Stretching zero-point energy of (dichloromethyl)silane

Consider the 7 bonds of (dichloromethyl)silane (SMILES [SiH3]C(Cl)Cl), leaving out all other motion: 1 and 2 are C–Cl (1.804 Å, a = 1.71 Å⁻¹); 3 is C–Si (1.914 Å, a = 1.48 Å⁻¹); 4 is C–H (1.097 Å, a = 1.98 Å⁻¹); 5 and 6 are Si–H (1.489 Å, a = 1.46 Å⁻¹); 7 is Si–H (1.485 Å, a = 1.45 Å⁻¹). With Δrᵢ a bond's extension and aᵢ its Morse parameter, let xᵢ = aᵢΔrᵢ ∈ ℝ, pᵢ = −i∂/∂xᵢ and yᵢ = 1 − exp(−xᵢ). Wilson's kinetic matrix and B3LYP/def2-SVP force constants, rounded and without couplings under 0.4%, give symmetric matrices g and f. In cm⁻¹, H = p·gp + y·fy, with

p·gp = 5.52(p₁² + p₂²) + 4.4p₃² + 71.1p₄² + 36.9(p₅² + p₆²) + 36.4p₇² − 3.1p₁p₂ − 2.4(p₁p₃ + p₂p₃) − 2.7(p₁p₄ + p₂p₄) − 3.2p₃p₄ − 0.82(p₃p₅ + p₃p₆) − 0.81p₃p₇ − 0.88p₅p₆ − 0.9(p₅p₇ + p₆p₇),
y·fy = 25500(y₁² + y₂²) + 31100y₃² + 34500y₄² + 34200(y₅² + y₆²) + 35400y₇² + 7900y₁y₂ + 2300(y₁y₃ + y₂y₃) + 760(y₁y₄ + y₂y₄) + 670y₃y₄ + 660(y₃y₅ + y₃y₆) + 500y₃y₇ + 580y₅y₆ + 550(y₅y₇ + y₆y₇).

Bound its lowest eigenvalue E. All claims are about this model, not about experiment.

Bounds, including any figure marked "at least", are rounded outwards (lower ones down, upper ones up); within lower bounds, ε and d·η/2 are rounded up, and the bonds' energies down. The percentages below come from the printed numbers.

Uncoupled, each bond would be a Morse oscillator with energy √(gᵢᵢfᵢᵢ) − gᵢᵢ/4, in all 2·373.800 + 368.819 + 1548.415 + 2·1114.154 + 1126.048 = 6019.190. Since |2gᵢⱼpᵢpⱼ| ≤ ε(gᵢᵢpᵢ² + gⱼⱼpⱼ²) for ε = |gᵢⱼ|/√(gᵢᵢgⱼⱼ), and likewise for f, paying for the cross terms leaves the shares (0.406, 0.406, 0.322, 0.771, 0.942, 0.942, 0.941) of the gᵢᵢ and (0.791, 0.791, 0.877, 0.963, 0.972, 0.972, 0.976) of the fᵢᵢ. So E ≥ 2·212.05 + 196.22 + 1335.83 + 2·1066.25 + 1079.29 = 5167.94, and with one quantum in bond 3 the next level is at least 5558.26.

Completing a square with any vector field F(x) gives p·gp ≥ div F − F·g⁻¹F. Take F = N(y − η) for a matrix N with diagonal d, so that div F = Σdᵢ(1 − yᵢ), and put η = f⁻¹d/2. What remains is a quadratic form, and

E ≥ tr N − d·η/2 whenever f − Nᵀg⁻¹N ⪰ 0.

For N = diag(248.6, 248.6, 212.9, 1455.7, 1105.9, 1105.9, 1116.6) that matrix has the pivots 11500, 11400, 16100, 1250, 787, 613, 8.72, and E ≥ 5494.2 − 42.73. The choice N = √(gf) makes the matrix vanish. Its trace is half the sum of the harmonic frequencies 549.6, 780.7, 823.4, 2240.5, 2250.5, 2271.8, 3132.2, which before their rounding is at least 6024.33. It has d = (359.71, 359.71, 358.12, 1565.42, 1123.20, 1123.20, 1134.98) and η = (0.00564, 0.00564, 0.00463, 0.0225, 0.0161, 0.0161, 0.0157), whose unrounded values give d·η/2 ≤ 47.52.

From above, take the product of exp(−bᵢ(1 − mᵢ)xᵢ + bᵢyᵢ), with b = (67.97, 67.97, 84.07, 22.03, 30.44, 30.44, 31.19) and means ⟨y⟩ = m = (0.00589, 0.00589, 0.0048, 0.0225, 0.0161, 0.0161, 0.0157). Its energy is 2986.49 (kinetic) + 2986.45 (variances) + 47.65 (m·fm). Ritz's method multiplies it by polynomials in y. Each distance below is to the best opposite bound, 5976.81 or 5976.95, relative to the anharmonic correction 47.52.

method | bound | distance | time
N diagonal | ≥ 5451.47 | 1110% | 50 ms
N on bonds that meet (31 entries) | ≥ 5976.57 | 0.80% | 60 ms
N full (49 entries) | ≥ 5976.81 | 0.29% | 20 ms
degree 0 (1 function) | ≤ 6020.6 | 92% | 50 ms
degree 2 (36 functions) | ≤ 5980.1 | 6.9% | 60 ms
degree 4 (330 functions) | ≤ 5977.20 | 0.82% | 80 ms
degree 6 (1716 functions) | ≤ 5976.97 | 0.34% | 200 ms
degree 8 (6435 functions) | ≤ 5976.95 | 0.29% | 500 ms

Temple's inequality cannot start, since 5558.26 is 419 below the trial energy. So 5976.81 ≤ E ≤ 5976.95 for (dichloromethyl)silane, and the uncoupled value is too high by at least 42.

Forcing some entries of N to zero, and maximizing its trace again, shows what the 5 kinds of pair with the largest |NᵢⱼNⱼᵢ| are worth; the loss is the fall in the lower bound. Couplings are relative to the geometric mean of the diagonal, and the correlation of the y's is the Ritz state's.

pairs | bonds | in g | in f | correlation | loss
(1,3) (2,3) | C–Cl, C–Si | −0.243 | 0.041 | −0.151 | 130
(1,2) | C–Cl, C–Cl | −0.281 | 0.155 | −0.229 | 57
(3,4) | C–Si, C–H | −0.090 | 0.010 | −0.040 | 54
(1,4) (2,4) | C–Cl, C–H | −0.068 | 0.013 | −0.032 | 64
(3,7) | C–Si, Si–H | −0.032 | 0.008 | −0.017 | 6.5

For other masses, recalculate the full N, and the Ritz value at degree 8 with b and m adapted to the new g. A deuteron on bond 4 makes g₄₄ = 38.34 and 5565.34 ≤ E ≤ 5565.49. A deuteron on bond 5 makes g₅₅ = 19.09 and 5665.58 ≤ E ≤ 5665.72. A deuteron on bond 7 makes g₇₇ = 18.83 and 5662.20 ≤ E ≤ 5662.34. In this model deuterium therefore prefers bond 4 (C–H), by at least 96 cm⁻¹.

Gaps and ratios use the printed bounds unless stated. Intermediate decimals and uncertified values are each rounded from full precision. The final lower bound is that of the full N, kept to eight decimals.